Mean-field theory and entanglement in the XY model in a field on two triangles that share a side

Each site has a spin ½ with Pauli matrices X, Y, Z, and a string is a product of these. Is the lowest energy of a product of single-site states also a lower bound on the lowest eigenvalue E₀?
  (a) H = −X₁X₂ − X₁X₃ − X₂X₃ − X₂X₄ − X₃X₄ − Y₁Y₂ − Y₁Y₃ − Y₂Y₃ − Y₂Y₄ − Y₃Y₄ − 3X₁ − 3X₂ − 3X₃ − 3X₄
  (b) H = X₁X₂ + X₁X₃ + X₂X₃ + X₂X₄ + X₃X₄ − 3Y₁Y₂ − 3Y₁Y₃ − 3Y₂Y₃ − 3Y₂Y₄ − 3Y₃Y₄ − 4Z₁ − 4Z₂ − 4Z₃ − 4Z₄

Bounds are rounded outwards (lower ones down, upper ones up). Percentages come from the rounded numbers as printed.

(a) Such a product, with Bloch vectors (xᵢ, yᵢ, zᵢ), has the energy E = −x₁x₂ − x₁x₃ − x₂x₃ − x₂x₄ − x₃x₄ − y₁y₂ − y₁y₃ − y₂y₃ − y₂y₄ − y₃y₄ − 3x₁ − 3x₂ − 3x₃ − 3x₄. Each vector has length at most 1, so with one Lagrange multiplier for each site,
  L = 5(x₁² + y₁²) + 6(x₂² + y₂²) + 6(x₃² + y₃²) + 5(x₄² + y₄²) ≤ 22,
and completing the squares gives
  2E + L + 12 = (1/5)(5y₁ − y₂ − y₃)² + (1/5)(−y₂ − y₃ + 5y₄)² + (7/20)(4y₂ − y₃)² + (21/4)y₃² + (1/5)(5x₁ − x₂ − x₃ − 3)² + (1/5)(−x₂ − x₃ + 5x₄ − 3)² + (7/20)(4x₂ − x₃ − 3)² + (21/4)(x₃ − 1)².
So every product of single-site states, and every mixture of them, has E ≥ −(22 + 12)/2 = −17.

Now allow entanglement, and take these blocks side by side (unnormalized, with Z = 1 on ↑):
  3|↑↑↑⟩ + 4|↑↑↓⟩ + 4|↑↓↑⟩ + 4|↑↓↓⟩ + 4|↓↑↑⟩ + 4|↓↑↓⟩ + 4|↓↓↑⟩ + 3|↓↓↓⟩ on sites 1, 2 and 3, with ⟨X₁⟩ = ⟨X₂⟩ = ⟨X₃⟩ = ⟨X₁X₂⟩ = ⟨X₁X₃⟩ = ⟨X₂X₃⟩ = 56/57, ⟨Y₂⟩ = ⟨Y₃⟩ = 0, ⟨Y₁Y₂⟩ = ⟨Y₁Y₃⟩ = ⟨Y₂Y₃⟩ = 8/57
  |↑⟩ + |↓⟩ on site 4, with ⟨X₄⟩ = 1, ⟨Y₄⟩ = 0
A term's mean is the product of its parts' means in the blocks. This gives ⟨H⟩ = −56/57 − 56/57 − 56/57 − 56/57 − 56/57 − 8/57 − 8/57 − 8/57 − 3·(56/57) − 3·(56/57) − 3·(56/57) − 3 = −979/57 ≤ −17.1754. That is 1.0% deeper than the bound on products. So mean-field theory gives no lower bound, and every ground state is entangled.

On any set of mutually anticommuting strings P, Σ⟨P⟩² ≤ 1, because the operator Σ⟨P⟩P has the mean Σ⟨P⟩² and squares to that same number. These inequalities can be added with weights. The weighted sets
  3 × {Y₁Y₂, X₁}
  1 × {X₂X₃, Y₁Y₃}
  2 × {Y₁Y₃, X₃}
  3 × {Y₂Y₃, X₂}
  1 × {Y₂Y₃, X₃}
  1 × {X₁X₂, Y₂Y₄}
  1 × {X₃X₄, Y₂Y₄}
  2 × {Y₂Y₄, X₄}
  1 × {X₁X₃, Y₃Y₄}
  1 × {X₂X₄, Y₃Y₄}
  1 × {Y₃Y₄, X₄}
add up to ⟨X₁X₂⟩² + ⟨X₁X₃⟩² + ⟨X₂X₃⟩² + ⟨X₂X₄⟩² + ⟨X₃X₄⟩² + 3⟨Y₁Y₂⟩² + 3⟨Y₁Y₃⟩² + 4⟨Y₂Y₃⟩² + 4⟨Y₂Y₄⟩² + 3⟨Y₃Y₄⟩² + 3⟨X₁⟩² + 3⟨X₂⟩² + 3⟨X₃⟩² + 3⟨X₄⟩² ≤ 17. By Cauchy–Schwarz, with each squared coupling divided by its coefficient in that sum,
  ⟨H⟩² ≤ 17·(1 + 1 + 1 + 1 + 1 + 1/3 + 1/3 + 1/4 + 1/4 + 1/3 + 9/3 + 9/3 + 9/3 + 9/3) = 629/2,
so all states have ⟨H⟩ ≥ −√1258/2 ≥ −17.7342.

Hence −17.7342 ≤ E₀ ≤ −17.1754, a gap of 3.3% of the trial energy's depth below the spectrum's mean (at 0). Numerically (uncertified) E₀ ≈ −17.3123, so the lower bound has 76% of the slack.

(b) Here E = x₁x₂ + x₁x₃ + x₂x₃ + x₂x₄ + x₃x₄ − 3y₁y₂ − 3y₁y₃ − 3y₂y₃ − 3y₂y₄ − 3y₃y₄ − 4z₁ − 4z₂ − 4z₃ − 4z₄. With
  L = 7(x₁² + y₁² + z₁²) + 9(x₂² + y₂² + z₂²) + 9(x₃² + y₃² + z₃²) + 7(x₄² + y₄² + z₄²) ≤ 32,
we have
  2E + L + 512/63 = (1/7)(7z₁ − 4)² + (1/7)(7z₄ − 4)² + (1/9)(9z₂ − 4)² + (1/9)(9z₃ − 4)² + (1/7)(7x₁ + x₂ + x₃)² + (1/7)(x₂ + x₃ + 7x₄)² + (1/427)(61x₂ + 5x₃)² + (528/61)x₃² + (1/7)(7y₁ − 3y₂ − 3y₃)² + (1/7)(−3y₂ − 3y₃ + 7y₄)² + (1/35)(15y₂ − 13y₃)² + (8/5)y₃².
So every product of single-site states has E ≥ −(32 + 512/63)/2 = −1264/63 ≥ −20.0635.

Now allow entanglement, and start from the state with Z₁ = Z₂ = Z₃ = Z₄ = 1. With c = cos θ and s = sin θ, U = exp(iθG/2) has U†PU = cP + i·sPG if P anticommutes with G. Apply U in turn for
  G = Y₁X₃, c₁ = 15/17, s₁ = 8/17
  G = X₂Y₃, c₂ = 4/5, s₂ = 3/5
  G = Y₂X₄, c₃ = 4/5, s₃ = 3/5
  G = X₁Y₂, c₄ = 12/13, s₄ = 5/13
Only products of the fixed strings have nonzero means in the starting state, so ⟨X₁X₂⟩ = −c₂c₃s₄ = −16/65, ⟨X₁X₃⟩ = −s₁c₂ = −32/85, ⟨X₂X₃⟩ = −c₁s₂c₃c₄ + s₁c₃s₄ = −16/65, ⟨X₂X₄⟩ = −c₂s₃c₄ = −144/325, ⟨X₃X₄⟩ = 0, ⟨Y₁Y₂⟩ = s₁s₂c₄ + c₁s₄ = 3/5, ⟨Y₁Y₃⟩ = s₁c₄ + c₁s₂s₄ = 141/221, ⟨Y₂Y₃⟩ = s₂ = 3/5, ⟨Y₂Y₄⟩ = s₃ = 3/5, ⟨Y₃Y₄⟩ = s₂s₃ = 9/25, ⟨Z₁⟩ = c₁c₄ − s₁s₂s₄ = 12/17, ⟨Z₂⟩ = c₂c₃c₄ = 192/325, ⟨Z₃⟩ = c₁c₂ = 12/17, ⟨Z₄⟩ = c₃ = 4/5. This gives ⟨H⟩ = −16/65 − 32/85 − 16/65 − 144/325 − 3·(3/5) − 3·(141/221) − 3·(3/5) − 3·(3/5) − 3·(9/25) − 4·(12/17) − 4·(192/325) − 4·(12/17) − 4·(4/5) ≤ −20.9160. That is 4.2% deeper than the bound on products, so the ground state is entangled.

The weighted sets
  3 × {X₁X₃, Y₁Y₂, Z₁}
  1 × {X₂X₃, Y₁Y₂, Z₂}
  2 × {X₁X₂, Y₁Y₃, Z₁}
  2 × {X₂X₃, Y₁Y₃, Z₃}
  1 × {X₁X₂, Y₂Y₃, Z₂}
  2 × {X₂X₄, Y₂Y₃, Z₂}
  1 × {X₃X₄, Y₂Y₃, Z₃}
  1 × {X₁X₂, Y₂Y₄, Z₂}
  3 × {X₃X₄, Y₂Y₄, Z₄}
  1 × {X₁X₃, Y₃Y₄, Z₃}
  1 × {X₂X₃, Y₃Y₄, Z₃}
  2 × {X₂X₄, Y₃Y₄, Z₄}
add up to 4⟨X₁X₂⟩² + 4⟨X₁X₃⟩² + 4⟨X₂X₃⟩² + 4⟨X₂X₄⟩² + 4⟨X₃X₄⟩² + 4⟨Y₁Y₂⟩² + 4⟨Y₁Y₃⟩² + 4⟨Y₂Y₃⟩² + 4⟨Y₂Y₄⟩² + 4⟨Y₃Y₄⟩² + 5⟨Z₁⟩² + 5⟨Z₂⟩² + 5⟨Z₃⟩² + 5⟨Z₄⟩² ≤ 20. By Cauchy–Schwarz,
  ⟨H⟩² ≤ 20·(1/4 + 1/4 + 1/4 + 1/4 + 1/4 + 9/4 + 9/4 + 9/4 + 9/4 + 9/4 + 16/5 + 16/5 + 16/5 + 16/5) = 506,
so all states have ⟨H⟩ ≥ −√506 ≥ −22.4945.

Hence −22.4945 ≤ E₀ ≤ −20.9160, a gap of 7.5% of the trial energy's depth below the spectrum's mean (at 0). Numerically E₀ ≈ −21.5308, so the lower bound has 61% of the slack.